Moment hierarchy for the mixed-spin (1, 5/2) Heisenberg model on a partly diamond-decorated CdSO₄ net, J = (−1, 0.8, 0.5)

Spins 1 (A sites) and 5/2 (B sites) sit on the infinite CdSO₄ net with each bond of one kind replaced by a bonded pair of sites, each joined to both its ends. Its 3D cell has six sites (A1, A2, B1 to B4), and B1(1,0,0) is B1 shifted by (1,0,0) cells. Each cell's twelve bonds form three symmetry classes:
class 1, J₁ = −1: A1–B1, A1–B1(1,0,0), A1–B3, A1–B3(1,0,0), A2–B2, A2–B2(0,1,0), A2–B4, A2–B4(0,1,0) (making one-dimensional strands)
class 2, J₂ = 0.8: B1–B3, B2–B4 (making dimers)
class 3, J₃ = 0.5: A1–A2, A1–A2(0,0,−1) (original bonds, making chains)
H = Σ J Sᵢ·Sⱼ counts each bond once, with ħ = 1. Bound the ground-state energy per site, e.

Bounds and proved ranges are rounded outwards (lower ends down, upper ends up). Gaps and percentages come from the printed numbers.

Let c₁, c₂, c₃ be the means of ⟨S·S⟩ over each class. Then e = −(4/3)c₁ + (4/15)c₂ + (1/6)c₃. Squares give a first bound. Their four-spin terms cancel by S×S = iS, and an unbonded pair is given its extreme S·S.
Let S be A1's spin, and L₁ the sum over B1, B1(1,0,0), B3, B3(1,0,0) and L₃ the sum over A2, A2(0,0,−1). For U = −3S − L₃ + iS×L₃ and V = 3 + S·L₃,
  0 ≤ U†·U + V² = 27 + 15S·L₃ + 3L₃².
On average S·L₃ = 2c₃ and L₃² ≤ 6, so 30c₃ ≥ −45.
Let S be B1's spin, and L₁ the sum over A1, A1(−1,0,0) and L₂ the spin of B3. For U = 3.1 S − 2.5 L₁ + 2.2 L₂ + iS×(L₁ − 0.9 L₂) and V = −7.7 + S·(L₁ − 0.9 L₂),
  0 ≤ U†·U + V² = 143.3775 − 43.1 S·L₁ + 28.31 S·L₂ + 15L₁² − 26.75 L₁·L₂ + 11.9275 L₂².
On average S·L₁ = 2c₁, S·L₂ = c₂, L₁² ≤ 6, L₁·L₂ = 2c₁ and L₂² = 8.75, so −139.7 c₁ + 28.31 c₂ ≥ −337.743125.
Multiplying by 0.005556 and 0.00942 and adding gives e ≥ −3.43157 + R, with the remainder R = −0.01736 c₁ − 0.00002 c₂ − 0.00002 c₃ (rounded away from zero). Since c₁ ≤ 5/2, c₂ ≤ 25/4 and c₃ ≤ 1, R ≥ −0.04355. So e ≥ −3.4752.

Any state bounds e from above. These repeat a unit along the given cell vectors, perhaps with commuting or disjoint gates on top, so that interval arithmetic can evaluate them on the infinite lattice.
optimized unit | repeated by | e ≤
six unentangled spins | (1,0,0) (0,1,0) (0,0,1) | −2.6666
six spins with 12 commuting gates exp(−iθSᶻSᶻ), one a bond, in local axes | (1,0,0) (0,1,0) (0,0,1) | −2.8828
two 6-site clusters | (1,1,0) (1,−1,0) (0,0,1) | −3.0333
two 7-site and two 5-site clusters joined by five 2-site gates | (2,2,0) (1,−1,0) (0,1,1) | −3.0344

The matrix ⟨P†Q⟩ over any list of operators is positive semidefinite in every state. A ground state averaged over symmetries keeps its energy, so entries can be equated under translations and 32 point operations, and many vanish or coincide by spin symmetries and time reversal. Optimizing over the remaining entries, or moments, is a semidefinite program, whose dual certificate is verified in interval arithmetic. Lists are centred on A1 and B1, with 1 included, and reach is the sum of an operator's sites' distances from the centre, in bonds. For example, with A1, B1, A2 as sites 0 to 2, the matrix's real part, summed over components, includes
P \ Q | S₀ | S₁ | S₂ | iS₀×S₁ | iS₀×S₂
S₀ | 2 | c₁ | c₃ | −c₁ | −c₃
S₁ | c₁ | 35/4 | ⟨S₁·S₂⟩ | c₁ | 0
S₂ | c₃ | ⟨S₁·S₂⟩ | 2 | 0 | c₃
iS₀×S₁ | −c₁ | c₁ | 0 | 35/2 − c₁ − ⟨(S₀·S₁)²⟩ | 2⟨S₁·S₂⟩ − Re⟨(S₀·S₁)(S₀·S₂)⟩
iS₀×S₂ | −c₃ | 0 | c₃ | 2⟨S₁·S₂⟩ − Re⟨(S₀·S₁)(S₀·S₂)⟩ | 4 − c₃ − ⟨(S₀·S₂)²⟩

rung | operators added (how many at each centre) | moments | e ≥ | relative gap to −3.0344 | uncertified c₁, c₂, c₃ | seconds
1 | Sᵢ to reach 1 (7+4) | 8 | −4.3334 | 43% | 2.50, −2.50, −2.00 | <0.1
2 | Sᵢ to reach 4 (87+66) | 145 | −4.3334 | 43% | 2.50, −2.50, −2.00 | 0.2
3 | Sᵢ·Sⱼ on bonds to reach 6 (58+47) | 289 | −4.3334 | 43% | 2.50, −2.50, −2.00 | 0.3
4 | Sᵢ×Sⱼ on bonds to reach 6 (58+47) | 544 | −3.0580 | 0.78% | 0.98, −5.84, −1.19 | 0.8
5 | rank-2 SᵢSⱼ on bonds to reach 6 (58+47) | 544 | −3.0580 | 0.78% | 0.98, −5.84, −1.19 | 0.9
6 | products of spins two steps apart to reach 3 (75+51) | 1009 | −3.0509 | 0.54% | 0.98, −5.82, −1.15 | 2
7 | three-spin products to reach 2 (60+12) | 1353 | −3.0499 | 0.51% | 0.98, −5.81, −1.14 | 3
8 | Sᵢ to reach 5 (157+136); Sᵢ·Sⱼ on bonds to reach 8 (132+99); Sᵢ×Sⱼ on bonds to reach 10 (244+207); rank-2 SᵢSⱼ on bonds to reach 8 (132+99); three-spin products to reach 4 (124+80) | 4287 | −3.0480 | 0.45% | 0.98, −5.81, −1.13 | 79
Rank 2 is the symmetric traceless part of the tensor product, and pairs two steps apart get all three products. Three-spin products live on connected triples, as Sᵢ(Sⱼ·Sₖ) and Sᵢ·(Sⱼ×Sₖ). The levels of a two-arm star require 2c₃ ≥ −3, but rungs 1, 2 and 3 have −4.00, −4.00 and −4.00. Rung 4 has −2.38.

Starting from rung 7's −3.0499, each group of operators is either dropped or extended by one shell, and the extensions' gains were used to choose rung 8:
operators | e ≥ if dropped | next reach (how many) | moments | e ≥ if extended
Sᵢ | −3.0581 | 5 (157+136) | 1820 | −3.0489
Sᵢ·Sⱼ on bonds | −3.0512 | 7 (116+91) | 1597 | −3.0499
Sᵢ×Sⱼ on bonds | −3.1501 | 7 (116+91) | 1821 | −3.0490
rank-2 SᵢSⱼ on bonds | −3.0499 | 7 (116+91) | 2065 | −3.0499
products of spins two steps apart | −3.0535 | 4 (213+147) | 2256 | −3.0496
three-spin products | −3.0509 | 3 (116+48) | 1750 | −3.0496
Dropping Sᵢ×Sⱼ on bonds costs most, 0.1002 or 646% of that rung's gap.

Rung 8 raises the −3.4752 worked out above to −3.0480, with a separate certificate that isn't printed. So −3.0480 ≤ e ≤ −3.0344, which is 0.3678 to 0.3814 below the unentangled state's −2.6666. Minimizing and maximizing a mean under rung 7 and e ≤ −3.0344 bounds it too.
symmetry-averaged mean | rung 8, uncertified | best trial state | proved range
c₁ | 0.983 | 0.999 | 0.808 to 1.156 (valid, but the solve stopped short)
c₂ | −5.807 | −5.750 | −6.606 to −4.901 (valid, but the solve stopped short)
c₃ | −1.135 | −1.012 | −1.244 to −1.006 (valid, but the solve stopped short)
S·S on A1–A1(1,0,0) (2 steps) | 0.981 | not run | ≥ 0.868 (valid, but the solve stopped short)
S·S on A1–B2 (2 steps) | −1.024 | not run | −1.214 to −0.851 (valid, but the solve stopped short)
S·S on A1–A2(1,0,0) (3 steps) | −1.000 | not run | −1.098 to −0.823
S·S on A1–B1(−1,0,0) (3 steps) | 0.978 | not run | not run
S·S on A1–A1(0,1,0) (4 steps) | 0.996 | not run | not run

At other values of J₂, rung 7 and a state with commuting gates, its repeating unit and angles chosen afresh for each row, give these bounds, beside the rung's uncertified means:
J₂ | e ≥ | e ≤ | relative gap | c₁ | c₂ | c₃ | S·S on A1–A1(1,0,0)
0.2 | −3.0910 | −3.0872 | 0.12% | 2.50 | 6.25 | −1.07 | 1.00
0.4 | −2.6796 | −2.6705 | 0.34% | 2.17 | 3.01 | −1.09 | 0.99
0.6 | −2.7320 | −2.6203 | 4.3% | 1.40 | −3.38 | −1.11 | 0.99
1 | −3.4791 | −3.2541 | 6.9% | 0.73 | −6.94 | −1.18 | 0.97
1.2 | −3.9638 | −3.6754 | 7.8% | 0.56 | −7.55 | −1.21 | 0.95
1.6 | −5.0164 | −4.5871 | 9.4% | 0.34 | −8.15 | −1.27 | 0.90